Ising model on the ruby lattice, with J₁, J₂, J₄, Y and h

The infinite ruby lattice has sites (−1,−1), (2,−1), (1,1), (3,1), (−1,2), (1,3), repeated with periods (5,0) and (0,5), with metric R² = x² + xy + y². Each site has a spin σ = ±1, and H = Σ J σᵢσⱼ + Σ Y σᵢσⱼσₖσₗ − Σ h σᵢ, counting each pair once, with couplings labelled by symmetry class. Y acts on every image of the rectangle (2,−1), (4,−1), (1,1), (3,1) (1/2 per site).

class | R² | example | pairs per site
1 | 3 | (2,−1) to (1,1) | 1
2 | 4 | (1,1) to (3,1) | 1
4 | 9 | (−2,1) to (1,1) | 1

Bound the ground-state energy per site, E₀, for (J₁, J₂, J₄, Y, h) = (−4, 1, 1, 1, 1), (4, −2, 2, −1, 9) and (5, 2, −1, 1, 15).

With spatial averages M = ⟨σ⟩, C = ⟨σᵢσⱼ⟩ and U = ⟨σᵢσⱼσₖσₗ⟩, the energy per site is E = J₁C₁ + J₂C₂ + J₄C₄ + (1/2)YU − hM. An inequality that holds in every state of a small cluster can be averaged over all the cluster's symmetry images. That makes it a linear constraint on these moments in any configuration, periodic or not. Below, a, b, c, … are the values on a cluster's sites, in order, and brackets give the classes of their pairs. Each step adds a constraint that the last optimum violates, and minimizes E again. The steps were picked from a wider search, with the final certificate known.

For (−4, 1, 1, 1, 1), E = −M − 4C₁ + C₂ + C₄ + (1/2)U. Term by term, E ≥ −15/2 at the moments (M, C₁, C₂, C₄, U) = (1, 1, −1, −1, −1).
On the pair a (1,1), b (3,1) [in class 2], L₁ = ⟨(1−a)(1−b)⟩ = 1 − 2M + C₂ ≥ 0. It was −2 at the last optimum; now linear programming gives E ≥ −13/2 at (0, 1, −1, −1, −1).
On the triangle a (−2,1), b (1,1), c (−1,2) [ac, bc in class 1; ab in 4], ⟨(a+b−c)²⟩ = 3 − 4C₁ + 2C₄ ≥ 1, as the sum is odd, so L₂ = 1 − 2C₁ + C₄ ≥ 0. It was −2; now E ≥ −9/2 at (0, 1, −1, 1, −1).
On (1,1), (3,1), (1,3) [all pairs in class 2], (a+b+c)² ≥ 1 gives L₃ = 1 + 3C₂ ≥ 0. It was −2; now E ≥ −25/6 at (1/3, 1, −1/3, 1, −1).
On the rectangle a (2,−1), b (4,−1), c (1,1), d (3,1), add these lines, whose means follow the arrows:
  −(ac + bd) → −2C₁
  abcd → U
Over 2⁴ states the least sum is −1, so L₄ = 1 − 2C₁ + U ≥ 0. It was −2; now E ≥ −19/6 at (1/3, 1, −1/3, 1, 1).
The certificate is E + 19/6 = (1/2)L₁ + L₂ + (1/6)L₃ + (1/2)L₄ + (1 − C₁), in which no term is negative. From above, a search of periodic cells suggests σ = −1 only where x − y ≡ 0 mod 3 (18-site cell). Per cell 0 of 18, 12 of 18 and 0 of 18 pairs are antiparallel, which matches the optimum, so E₀ = −19/6.
Relative to the ordering energy (a uniformly random configuration’s energy minus this one’s), 19/6, the gap went 137%, 105%, 42%, 32%, 0, and dropping one constraint reopens it to 21% (L₁), 63% (L₂), 11% (L₃) or 32% (L₄). For general couplings the multipliers are h/2 on L₁, J₄ on L₂, (2J₂ − h)/6 on L₃, Y/2 on L₄ and −J₁ − 2J₄ − Y on (1 − C₁). Varying h alone, the proof holds for 0 ≤ h ≤ 2. Above 2 the structure is beaten by σ = +1 everywhere, with moments (1, 1, 1, 1, 1).

For (4, −2, 2, −1, 9), E = −9M + 4C₁ − 2C₂ + 2C₄ − (1/2)U. With L₁ to L₄, E ≥ −35/2 at (1, −1, 1, −1, 1).
On (2,−1), (1,1) [in class 1], L₅ = ⟨(1−a)(1−b)⟩ = 1 − 2M + C₁ ≥ 0. It was −2; now E ≥ −9 at (1/2, 0, 1, −1, 1).
On (−2,1), (1,1) [in class 4], L₆ = ⟨(1−a)(1−b)⟩ = 1 − 2M + C₄ ≥ 0. It was −1; now E ≥ −17/2 at (0, −1, 1, −1, 1).
On (1,−2), (−2,1), (1,1) [all pairs in class 4], (a+b+c)² ≥ 1 gives L₇ = 1 + 3C₄ ≥ 0. It was −2; now E ≥ −15/2 at (1/3, −1/3, 1, −1/3, 1).
On a (2,−1), b (4,−1), c (1,1), d (3,1), e (−1,2), f (4,2), g (1,3), k (2,4), add:
  −(a + b + c + f + g + k) − 2e → −8M
  2ce + ac + bd + df + gk → 6C₁
  −fk − 3ab → −4C₂
  4bf + 2ae → 6C₄
  eg − dk → 0, in a further class 3, with R² = 7
  ck − de → 0, in a further class 6, with R² = 13
  2ek − 2af → 0, in a further class 7, with R² = 19
  −(abcd + dfgk) → −2U
Over 2⁸ states the least sum is −10, so L₈ = 5 − 4M + 3C₁ − 2C₂ + 3C₄ − U ≥ 0. It was −4/3; now E ≥ −7 at (1/2, 0, 1, 0, 1).
The certificate is E + 7 = (23/8)L₅ + (7/8)L₆ + (3/8)L₈ + (5/4)(1 − C₂) + (1/8)(1 − U). Take σ = −1 only at (−1,−3), (−3,−1), (−1,−1), (1,1), (3,1), (1,3), with periods (10,0), (0,10) (24-site cell). Per cell 12 of 24, 0 of 24 and 12 of 24 pairs are antiparallel, which matches the optimum, so E₀ = −7.
Relative to the ordering energy, 7, the gap went 150%, 29%, 21%, 7.1%, 0, and dropping one constraint reopens it to 79% (L₅), 7.1% (L₆) or 7.1% (L₈). For general couplings the multipliers are (2J₁ − 6J₄ + 3h)/8 on L₅, (2J₄ + 3h − 6J₁)/8 on L₆, (2J₁ + 2J₄ − h)/8 on L₈, (h − 2J₁ − 4J₂ − 2J₄)/4 on (1 − C₂) and (h − 2J₁ − 2J₄ − 4Y)/8 on (1 − U). Varying h alone, the proof holds for 8 ≤ h ≤ 12. Above 12 the structure is beaten by σ = +1 everywhere, with moments (1, 1, 1, 1, 1).

For (5, 2, −1, 1, 15), E = −15M + 5C₁ + 2C₂ − C₄ + (1/2)U. With L₁ to L₈, E ≥ −9 at (1/2, 0, 0, 1, −1).
On a (2,−1), b (4,−1), c (1,1), d (3,1), e (−1,2), f (1,3), add:
  −(a + b + c + d) − 2f → −6M
  2(ac + bd) → 4C₁
  cf + df − (ab + cd) → 0, in class 2
  −2ae → −2C₄
  ef − bc → 0, in class 3
  bf − de → 0, in class 6
  2abcd → 2U
Over 2⁶ states the least sum is −6, so L₉ = 3 − 3M + 2C₁ − C₄ + U ≥ 0. It was −1/2; now E ≥ −89/10 at (3/5, 1/5, 1/5, 1, −3/5).
On the sites of L₈, add:
  −(a + e) − 2(c + g + k) → −8M
  2gk + ac + bd → 4C₁
  cg − dg → 0, in class 2
  −ae − 2bf → −3C₄
  eg − dk → 0, in class 3
  ck − bg → 0, in class 6
  ek − bk → 0, in class 7
  2dfgk + abcd → 3U
Over 2⁸ states the least sum is −8, so L₁₀ = 8 − 8M + 4C₁ − 3C₄ + 3U ≥ 0. It was −4/5; now E ≥ −53/6 at (2/3, 1/3, 1/3, 1, −1/3).
The certificate is E + 53/6 = 2L₁ + (1/4)L₄ + (31/6)L₅ + (1/12)L₁₀ + (3/4)(1 − C₄). Take σ = −1 only where 4x − y ≡ 1, 13 mod 15 (18-site cell). Per cell 6 of 18, 6 of 18 and 0 of 18 pairs are antiparallel, which matches the optimum, so E₀ = −53/6.
Relative to the ordering energy, 53/6, the gap went 1.9%, 0.75%, 0, and dropping one constraint reopens it to 26% (L₁), 3.8% (L₄), 53% (L₅) or 0.75% (L₁₀). The simpler choice of σ = +1 everywhere has moments (1, 1, 1, 1, 1), so the certificate's nonzero term is L₁₀ = 4, and it lies (1/12)·4 = 1/3 above the lower bound.

The searches whose results were kept took 0.7 s.